Raising a lower bound with cutting planes, one fixed square at a time: one C–H σ bond and one empty orbital of vinyllithium with its C2–H4 bond stretched to 1.25 Å

Vinyllithium (C₂H₃Li, SMILES [Li]C=C, with its heavy atoms numbered from the left), with its C2–H4 bond stretched from 1.09 to 1.25 Å. We keep 2 electrons in 3 localized RHF/6-31G orbitals, and freeze the other 16. Filled in the mean field: 1 = σ(C2–H4). Empty: 2 = p(Li), 3 = σ*(C2–H4).

Let a_p and b_p remove an up and a down electron from orbital p, and E_pq = a_p†a_q + b_p†b_q. Then H = Σ h_pq E_pq + ½ Σ (pq|rs) (E_pq E_rs − δ_qr E_ps) is defined by these rounded integrals, with h_pq = h_qp and (pq|rs) = (qp|rs) = (rs|pq). Any others are set to zero. That can drop small repulsion integrals. With that and the rounding, this H is only a model of the active space. Energies are in millihartree.
h11 = −1144, h22 = −237, h33 = −456, h13 = 6
(11|11) = 618, (11|22) = 169, (11|33) = 599, (22|22) = 213, (22|33) = 173, (33|33) = 624
(13|13) = 161
(11|13) = −6, (22|13) = 22, (33|13) = 2

E₀ is the lowest energy of this finite-basis H for 2 electrons with total spin 0. ⟨H⟩ is linear in the moments γ_pq = ⟨E_pq⟩ and Γ(pq|rs) = ⟨E_pq E_rs⟩ − δ_qr γ_ps, the spin-free one- and two-electron reduced density matrices (RDMs). As H is real, we can take the state to be real, with γ_pq = γ_qp and Γ(pq|rs) = Γ(rs|pq) = Γ(qp|sr). Minimizing ⟨H⟩ over all values of the moments that meet a chosen set of necessary conditions is a semidefinite program, and gives a lower bound (the variational 2-RDM method, or bootstrap).

Our operators are the excitations E_pq, the triplet excitations M_pq = √6 b_p†a_q, the singlet pairs S_pq = b_q a_p + b_p a_q, the triplet pairs T_pq = √6 a_q a_p, the hole pairs S† and T†, and c_p = √2 a_p and c†. The square roots only clear fractions. Averaging a state over all directions of its spin leaves γ and Γ unchanged, so we always do so, for trial states too. Then γ and Γ determine the averages of our operators' products. Normal ordering gives
⟨E_pq†E_rs⟩ = δ_pr γ_qs + Γ(qp|rs)
⟨M_pq†M_rs⟩ = 3δ_pr γ_qs − Γ(qp|rs) − 2Γ(qs|rp)

The N-representability conditions that we impose are:
- Sum rules, two for the number of electrons and one for the total spin: R = Σ γ_pp − 2, R_pq = Σ_r Γ(pq|rr) − γ_pq and V_pq = Σ_r Γ(pr|rq) − γ_pq are zero.
- Box bounds: 0 ≤ γ_pp ≤ 2, 0 ≤ Γ(pp|qq) ≤ 4, and any other γ is within ±1 and Γ within ±2.
- ⟨A†A⟩ ≥ 0 for each single operator A above.
- The square O†O has ⟨O†O⟩ ≥ 0 for every real combination O of the operators in a chosen basis, so that their moment matrix ⟨A†B⟩ is positive semidefinite. It has a block for each type of operator, and the constant 1 counts as type E. Complete blocks give the P (S, T), Q (S†, T†) and G (E, M) conditions. With only two electrons, P alone would already be exact.

This H is small enough to diagonalize, so we do that first. To make a trial state, we take the main kets of the exact lowest state, and optimize and round their amplitudes. This trial state, which we don't normalize, gives an upper bound. In its kets, pq creates the singlet pair a_p†b_q† + a_q†b_p†, and pp creates a_p†b_p†.
ψ = 50|11⟩ − 6|33⟩
Its energy is U ≈ −1688.473, and its correlation energy, counted from its first ket, is 18.5. The orbitals hold 1.97, 0.00 and 0.03 electrons. By the gap we mean U minus the lower bound, and by a gain or loss a rise or fall of the lower bound. We also solve with complete blocks beforehand, and use that bound and E₀ to judge our progress and decide when to stop.

We start with an empty basis. The bound is then −2120.

Instead of enlarging the basis, we now add cutting planes: single conditions ⟨O†O⟩ ≥ 0, in which O has up to 3 terms with fixed coefficients. The problem is then a linear program. The most violated cut on a few operators is the lowest eigenvector of their moment matrix at the minimizer. We also try 1 − θ times that matrix plus θ times the trial state's, which favours an O that nearly annihilates ψ. The eigenvectors are scaled and rounded to integers.

If the square averages to −v at the minimizer and to s in ψ, then moving the minimizer a fraction v/(v + s) of the way to ψ satisfies the cut. So its gain has the ceiling gap × v/(v + s). At each step we search all the operators, in the basis or not, for small sets that give a violated cut, and shortlist up to ten by cheap estimates that use ψ. We make their cuts for θ = 0, 0.5, 0.8 and 0.95, and discard any that the minimizer satisfies. We try the rest by solving again, and keep the best. Those that we show or work through are picked afterwards: the winner, and a random sample that favours cuts from the same set. Choices are made before rounding, and ties or very near ties are broken arbitrarily. Gains, losses and computed bounds follow from the rounded gaps, so a very small gain or loss shows as zero. Moments, matrix entries, weights and other diagnostics are each rounded from unrounded values, so they can disagree in the last digits, or show as zero when small. Numbers are computed in floating point unless they are called proved. Proved bounds are rounded outwards, and the windows between them come from the printed numbers, as do percentages. By the minimizer we mean the optimal moments, taken near their analytic centre if they aren't unique.

The dual solution is a certificate: it writes ⟨H⟩ as the bound plus nonnegative terms, such as weighted squares. A term's slack is its value in ψ, so the slacks add up to the gap and show where the bound, or ψ, falls short. In a tight certificate, an operator's square can therefore have a large weight only if the operator nearly annihilates ψ. A certificate's split into squares isn't unique, so squares that we quote in different places can come from different splits.

Step 1. The gap is 432. We try 16 cuts, and show 6.
Terms with most slack, taking at most one from each block: 161(2 + Γ(13|13)) has 284.
The minimizer has Γ(13|13) = −2 (−0.24 in ψ; coefficient 161 in ⟨H⟩, counting every term with this moment). For A = E13 and B = E31,
⟨A†A⟩ = γ33 + Γ(13|31) = 0
⟨A†B⟩ = Γ(13|13) = −2, ⟨B†B⟩ = γ11 + Γ(13|31) = 2
In ψ, these entries are 0.03; −0.24, 1.97.
θ | O | ⟨O†O⟩ | in ψ | ceiling | gain
0 | 2A + B | −6.0 | 1.1 | 365 | 242
0.8 | 3A + B | −10 | 0.8 | 400 | 269
0.95 | 6A + B | −22 | 0.2 | 428 | 254
0.5 | M11 + M13 | −18 | 0.1 | 430 | 48
0.95 | 6 M13 − M31 | −66 | 0.5 | 429 | 296
0 | 2 S33 + S11 | −12 | 2.3 | 363 | 242
We keep the square of 6 M13 − M31. To see why M13 and M31 go together, note that M13|33⟩ = −M31|11⟩. These kets have amplitudes −6 and 50 in ψ, so they cancel in M13 − 0.12 M31. Its square averages to 0 in ψ, against 0.085 for M13 alone.

Step 2. The gap is 136.4. We try 10 cuts, and show 6.
Terms with most slack: 20(2 + Γ(12|23)) has 40; 20(2 + Γ(13|22)) has 40.
The minimizer has Γ(11|13) = 2 (0.00 in ψ; coefficient −12 in ⟨H⟩) and γ13 = −1 (0.00 in ψ; coefficient 12 in ⟨H⟩). For A = M11, B = M13 and C = M22,
⟨A†A⟩ = 3γ11 − 3Γ(11|11) = 0
⟨A†B⟩ = 3γ13 − 3Γ(11|13) = −9, ⟨B†B⟩ = 3γ33 − 2Γ(11|33) − Γ(13|31) = 0
⟨A†C⟩ = −Γ(11|22) − 2Γ(12|21) = 0, ⟨B†C⟩ = −2Γ(12|23) − Γ(13|22) = 6, ⟨C†C⟩ = 3γ22 − 3Γ(22|22) = 0
In ψ, these entries are 0; 0, 0.085; 0, 0, 0.
θ | O | ⟨O†O⟩ | in ψ | ceiling | gain
0 | 2A + 2B − C | −96 | 0.3 | 136 | 85.4
0.95 | A + B − C | −30 | 0.1 | 136 | 104.0
0.8 | M12 − M32 | −12 | 0 | 136 | 96.0
0 | M13 − M22 | −12 | 0.1 | 135 | 96.0
0.8 | S12 + S23 | −8.0 | 0 | 136 | 96.0
0 | 3 S12† + 2 S23† | −28 | 8.1 | 106 | 49.4
We keep the square of M11 + M13 − M22. Since M13 takes an electron from the nearly empty σ*(C2–H4), it nearly annihilates ψ, and its square averages to only 0.085 there.

Step 3. The gap is 32.4. We try 5 cuts, and show 4.
The minimizer has Γ(13|33) = 2 (0.00 in ψ; coefficient 4 in ⟨H⟩). For A = E13 and B = E33,
⟨A†A⟩ = γ33 + Γ(13|31) = 0
⟨A†B⟩ = Γ(13|33) = 2, ⟨B†B⟩ = γ33 + Γ(33|33) = 0
In ψ, these entries are 0.03; 0, 0.06.
θ | O | ⟨O†O⟩ | in ψ | ceiling | gain
0 | A − B | −4.0 | 0.09 | 32 | 24.0
0.95 | M11 − M13 | −6.0 | 0.09 | 32 | 24.0
0.95 | S13 − S33 | −8.0 | 0.06 | 32 | 24.0
0 | S11† + S13† | −4.0 | 0.06 | 32 | 24.0
We keep the square of E13 − E33. Since E13 takes an electron from the nearly empty σ*(C2–H4), it nearly annihilates ψ, and its square averages to only 0.028 there.

Step 4. The gap is 8.36. We try 12 cuts, and show 6.
Terms with most slack: the square of M13 − 0.17 M31 with weight 161 has 2.1; the square of E13 − E33 with weight 6.0 has 0.5.
The minimizer has γ33 = 0 (0.028 in ψ). For A = M13 and B = M31,
⟨A†A⟩ = 3γ33 − 2Γ(11|33) − Γ(13|31) = 0
⟨A†B⟩ = −3Γ(13|13) = 0.5, ⟨B†B⟩ = 3γ11 − 2Γ(11|33) − Γ(13|31) = 6
In ψ, these entries are 0.0852; 0.71, 5.915.
θ | O | ⟨O†O⟩ | in ψ | ceiling | gain
0 | 10A − B | −4.0 | 0.24 | 7.9 | 6.21
0.5 | 9A − B | −3.0 | 0.04 | 8.3 | 6.89
0.95 | 17A − 2B | −10 | <0.1 | 8.4 | 7.28
0.5 | 9 E13 + E31 | −1.0 | 0.01 | 8.3 | 5.00
0 | 10 S33 + S11 | −2.7 | 0.16 | 7.9 | 6.21
0 | 10 S11† + S33† | −2.7 | 0.16 | 7.9 | 6.17
We keep the square of 17 M13 − 2 M31.

Step 5. The gap is 1.075. We try 17 cuts, and show 6.
Terms with most slack: the square of E13 − E33 with weight 6.0 has 0.51; the square of M11 + M13 − M22 with weight 4.7 has 0.40.
The minimizer has Γ(13|33) = 0.06 (0.00 in ψ; coefficient 4 in ⟨H⟩). For A = M13, B = M33 and C = M31,
⟨A†A⟩ = 3γ33 − 2Γ(11|33) − Γ(13|31) = 0.115
⟨A†B⟩ = −3Γ(13|33) = −0.173, ⟨B†B⟩ = 3γ33 − 3Γ(33|33) = 0
⟨A†C⟩ = −3Γ(13|13) = 0.84, ⟨B†C⟩ = 3γ13 − 3Γ(13|33) = −0.16, ⟨C†C⟩ = 3γ11 − 2Γ(11|33) − Γ(13|31) = 5.88
In ψ, these entries are 0.0852; 0, 0; 0.7098, 0, 5.915.
θ | O | ⟨O†O⟩ | in ψ | ceiling | gain
0 | 6A + 6B − C | −11 | 0.5 | 1.03 | 0.000
0.5 | 7A + 7B − C | −15 | 0.2 | 1.06 | 0.000
0.95 | 8A + 8B − C | −20 | <0.1 | 1.08 | 0.000
0 | E12 + E32 | −0.077 | 0 | 1.08 | 0.607
0 | 5 E13 + 5 E22 + E31 | −2.2 | 0.32 | 0.94 | 0.440
0.95 | M12 − M32 | −0.23 | 0 | 1.08 | 0.607
We keep the square of E12 + E32.

Step 6. The gap is 0.468. We try 12 cuts, and show 6.
Terms with most slack: the square of M11 + M13 − M22 with weight 2.7 has 0.23.
The minimizer has γ33 = 0 (0.028 in ψ). For A = E13 and B = E31,
⟨A†A⟩ = γ33 + Γ(13|31) = 0
⟨A†B⟩ = Γ(13|13) = −0.1176, ⟨B†B⟩ = γ11 + Γ(13|31) = 2
In ψ, these entries are 0.02839; −0.2366, 1.972.
θ | O | ⟨O†O⟩ | in ψ | ceiling | gain
0 | 14A + B | −1.3 | 0.91 | 0.275 | 0.137
0.5 | 11A + B | −0.59 | 0.20 | 0.35 | 0.174
0.8 | 9A + B | −0.12 | 0.013 | 0.42 | 0.212
0 | 14 M13 − M31 | −3.9 | 2.7 | 0.277 | 0.137
0.5 | 11 S33 + S11 | −1.2 | 0.40 | 0.35 | 0.174
0 | 14 S11† + S33† | −2.6 | 1.8 | 0.277 | 0.137
We keep the square of 9 E13 + E31. Note that E13|33⟩ = E31|11⟩. These kets have amplitudes −6 and 50 in ψ, so they cancel in E13 + 0.12 E31. Its square averages to 0 in ψ, against 0.028 for E13 alone.

Step 7. The gap is 0.256. We try 18 cuts, and show 6.
Terms with most slack: the square of M11 + M13 − M22 with weight 2.7 has 0.23.
The minimizer has Γ(11|13) = 0.010 (0.000 in ψ; coefficient −12 in ⟨H⟩). For A = M11 and B = M13,
⟨A†A⟩ = 3γ11 − 3Γ(11|11) = 0
⟨A†B⟩ = 3γ13 − 3Γ(11|13) = −0.0387, ⟨B†B⟩ = 3γ33 − 2Γ(11|33) − Γ(13|31) = 0.0774
In ψ, these entries are 0; 0, 0.085.
θ | O | ⟨O†O⟩ | in ψ | ceiling | gain
0 | 2A + B | −0.077 | 0.085 | 0.122 | 0.103
0.5 | 4A + B | −0.23 | 0.085 | 0.187 | 0.155
0.8 | 8A + B | −0.54 | 0.085 | 0.221 | 0.181
0.95 | 31A + B | −2.3 | 0.09 | 0.246 | 0.200
0 | 35 M13 − 4 M31 | −0.077 | 0.24 | 0.062 | 0.006
0 | 2 M33 − M13 | −0.077 | 0.085 | 0.122 | 0.103
We keep the square of 31 M11 + M13.

With 7 cuts, the bound is −1688.529 and the gap is 0.056. We stop here, because the gap meets our target of 0.098. We did try 15 more cuts, which would have gained up to 0.012, but we leave them out. These are the cuts' weights in the final certificate, and what each is now worth:
step | gain when added | weight now | loss if removed now
1 | 296 | 0 | 0.000
2 | 104.0 | 0 | 0.000
3 | 24.0 | 0 | 0.000
4 | 7.28 | 0.48 | 3.16
5 | 0.607 | 20 | 1.019
6 | 0.212 | 3.5 | 0.412
7 | 0.200 | 0.086 | 0.200
Putting the cuts' terms into the basis instead (9 more operators), so that the solver can choose the coefficients, leaves a gap of 0.037.

For comparison, we can always take the most violated cut that we find, with θ = 0. To offset the factors √6, we divide the violations in blocks M, T and T† by 3 before comparing them. That gives these cuts and gaps: S11† − S13† → 384; 2 S13 − 2 S33 − S11 → 293.5; 3 S33 + 2 S11 + 2 S13 → 82.0; 2 S13† − S33† → 79.2; 2 S11† − 2 S13† + S33† → 77.5; 3 S33 + S11 → 39.6; 5 S33 − 4 S13 + S11 → 35.2. After as many cuts, the search above had 0.056.

Completing every block, which gives all of P, Q and G, would leave a gap of 0.037. Adding the T1 and T2 conditions as well, ⟨O†O + OO†⟩ ≥ 0 for every cubic O, would leave 0.037.

For a proof in whole numbers, we take the conditions that we chose, and leave out operators or split blocks wherever that loses little. We then search for whole numbers near their sum-of-squares certificate for 1000⟨H⟩, by lattice reduction and simulated annealing, having found nothing good enough for 10⟨H⟩, 20⟨H⟩, 40⟨H⟩, 100⟨H⟩ or 400⟨H⟩.

Single squares, with |O|² = O†O: 3493|9 E13 + E31|² + 20002|E12 + E32|² + 481|17 M13 − 2 M31|² + 86|31 M11 + M13|²
Sum rules: −844218 R + 549141 R11 + 44000 R13 − 474359 R22 + 304203 R33 + 7797 V11 − 40004 V13 − 27799 V22 + 7797 V33
Subtract the averages of all these from 1000⟨H⟩. For example, these coefficients of 1000⟨H⟩ split as follows:
γ11: −1144000 = 257203 (single squares) − 1401156 (sum rules) − 47 (remainder)
γ13: 12000 = 15996 (single squares) − 3996 (sum rules)
Γ(11|13): −12000 = −15996 (single squares) + 3996 (sum rules)
Γ(13|13): 161000 = 160998 (single squares) + 2 (remainder)
Γ(13|22): 44000 = 44000 (sum rules)
Γ(13|31): 161000 = 145407 (single squares) + 15594 (sum rules) − 1 (remainder)
Γ(13|33): 4000 = 3996 (sum rules) + 4 (remainder)
The remainder is −1688436 − 47γ11 + 65056γ22 + 94218Γ(11|22) + 27694Γ(11|33) + 2Γ(13|13) − Γ(13|31) + 4Γ(13|33) + 608658Γ(22|22) + 343156Γ(22|33), which by the box bounds is at least −1688544.
So E₀ ≥ −1688544/1000. The computed bound was −1688.529, so this shorter proof gives up 0.015.

With the trial state, we have proved −1688.544 ≤ E₀ ≤ −1688.473, a window of 0.071, or 0.38% of ψ's correlation energy. Our earlier diagonalization gave E₀ ≈ −1688.510, so the lower bound is off by 0.034 and the upper by 0.037.